Zero-point energy of ¹³⁸Ba³²S from local energies

The ¹Σ⁺ state of ¹³⁸Ba³²S, not rotating, is modelled in cm⁻¹ on the whole line by

H = −0.9353 d²/dx² + V, V = 37200y² + 700y³ + 800y⁴, y = 1 − e⁻ˣ < 1.

Here x = 1.2(r − 2.529) for a bond length r in Å, and the reduced mass 25.955 u gives the kinetic coefficient K = 0.9353. V was fitted to CCSD(T)/def2-TZVPP energies from 2.27 to 2.90 Å (rms error 5 cm⁻¹ about its unrounded minimum) and made to keep a single well outside that range; the rounded numbers define H.

Enclose the lowest eigenvalue E₀, and test the spectroscopic formulas for ¹³⁸Ba³²S against it. All claims are about this model, not about experiment.

Bounds, including any figure marked "at least", are rounded outwards (lower ones down, upper ones up). Slacks and percentages come from the printed numbers.

Expanding, V = 37200(x² − 0.9812x³ + 0.5766x⁴ + …). Perturbation theory then gives levels Y₀₀ + ωₑ(v + ½) − ωₑxₑ(v + ½)², with ωₑ = 2√(0.9353·37200) = 373.0584941, ωₑxₑ = 0.8793504 and Dunham's constant Y₀₀ = 0.0052703.

A Morse curve D(y − η)² has levels (2v + 1)√(KD)(1 − η) − K(v + ½)². With D = 37052.6 and η = −3.4×10⁻⁵, V minus that curve is about −4.283×10⁻⁵ − 2.52y + 147.4y² + 700y³ + 800y⁴, which is at least −0.011 (lowest at y = 0.008). So

E₀ ≥ √(0.9353·37052.6)·1.000034 − 0.9353/4 − 0.011 ≥ 185.92.

For A = d/dx + W(y), H = K A†A + U with U = V − KW² + K(1 − y)dW/dy, so E₀ ≥ min U. A linear W repeats the Morse comparison. A term wy² in W would cancel the 700y³ at w ≈ 1.88, and keeps U bounded below for |w| < √(800/0.9353) = 29.2. Take

W = −0.49059 + 199.438y + 1.88y²,
U ≈ 186.3093 + 0.006151y − 3.831y² − 1.369y³ + 796.7y⁴.

U has minima 186.3045 at y = −0.049 and 186.3048 at y = 0.049, so E₀ ≥ 186.304. That removes 97% of the Morse bound's slack. It is still 0.011 under the best upper bound below, 186.3146549. In an uncertified grid solution the discarded K⟨A†A⟩ accounts for under 10⁻⁵ cm⁻¹, and the rest is the mean of U above the bound.

From above, take φ = exp(−199.01x − 199.5e⁻ˣ). Integrating by parts, 399⟨yⁿ⁺¹⟩ = (0.98 − n)⟨yⁿ⟩ + n⟨yⁿ⁻¹⟩, so ⟨y⟩ = 0.002456, ⟨y²⟩ = 0.00250614255, ⟨y³⟩ = 5.9048×10⁻⁶ and ⟨y⁴⟩ = 1.88133×10⁻⁵. The kinetic energy is 0.9353·199.01/2, and

E₀ ≤ ⟨H⟩ ≈ 93.0670265 + 93.2285028 + 0.0041334 + 0.0150506, at most 186.314714.

The local energy Hφ/φ ≈ 186.368 − 3.732y − 25.17y² + 700y³ + 800y⁴ has variance σ² = 0.054618. Also V ≥ 37000y², which puts E₁ above 555.9. Temple's inequality, E₀ ≥ ⟨H⟩ − σ²/(E₁ − ⟨H⟩), then lowers ⟨H⟩ by 0.054618/(555.9 − 186.314714) ≈ 0.0001478, to E₀ ≥ 186.314565.

Now multiply φ by a polynomial F(y). Any positive ψ gives Barta's bound E₀ ≥ min Hψ/ψ, which is the factorization with W = −ψ′/ψ; a linear program chooses F for it. Temple's bound uses the F of lowest energy (Ritz's). Each slack is the distance below 186.3146549, relative to the anharmonic shift |E₀ − ωₑ/2| = 0.215.

degree ≤ | Barta | slack | Temple | slack | Ritz (upper) | time
0 | 128.20 | 27000% | 186.314565 | 0.042% | 186.314714 | 200 ms
2 | 186.04 | 128% | 186.314578 | 0.036% | 186.314694 | 400 ms
4 | 186.296 | 8.7% | 186.3146547 | 9.3×10⁻⁵% | 186.3146549 | 500 ms
6 | 186.31426 | 0.18% | 186.3146548 | 4.7×10⁻⁵% | 186.3146549 | 600 ms
8 | 186.3146506 | 0.0020% | 186.3146548 | 4.7×10⁻⁵% | 186.3146549 | 2.2 s

Barta's certificate for degree ≤ 6 is F = 1 + 0.0006492y + 0.02861y² − 0.6031y³ − 0.99y⁴ − 0.726y⁵ + 1.3y⁶. Its local energy dips to 186.314282 at y = −0.094, 186.314267 at y = −0.007 and 186.314266 at y = 0.077, while φ has an rms width of 0.050 in y. Sturm's theorem shows that neither F nor (H − 186.31426)(Fφ)/φ has a root with y ≤ 1.

Barta's bound passes Temple's for φ alone at degree 8. For ¹³⁸Ba³²S the best enclosure is 186.3146548 ≤ E₀ ≤ 186.3146549 cm⁻¹. Hence ωₑ/2 = 186.529 is too high by at least 0.21, ωₑ/2 − ωₑxₑ/4 = 186.30941 is too low by at least 0.0052 and ωₑ/2 − ωₑxₑ/4 + Y₀₀ = 186.3146798 is too high by at least 2.4×10⁻⁵.

Gaps and ratios use the printed bounds unless stated. Intermediate decimals and uncertified values are each rounded from full precision. The final lower bound is the table's at degree 6, and the worked certificates are lower rungs.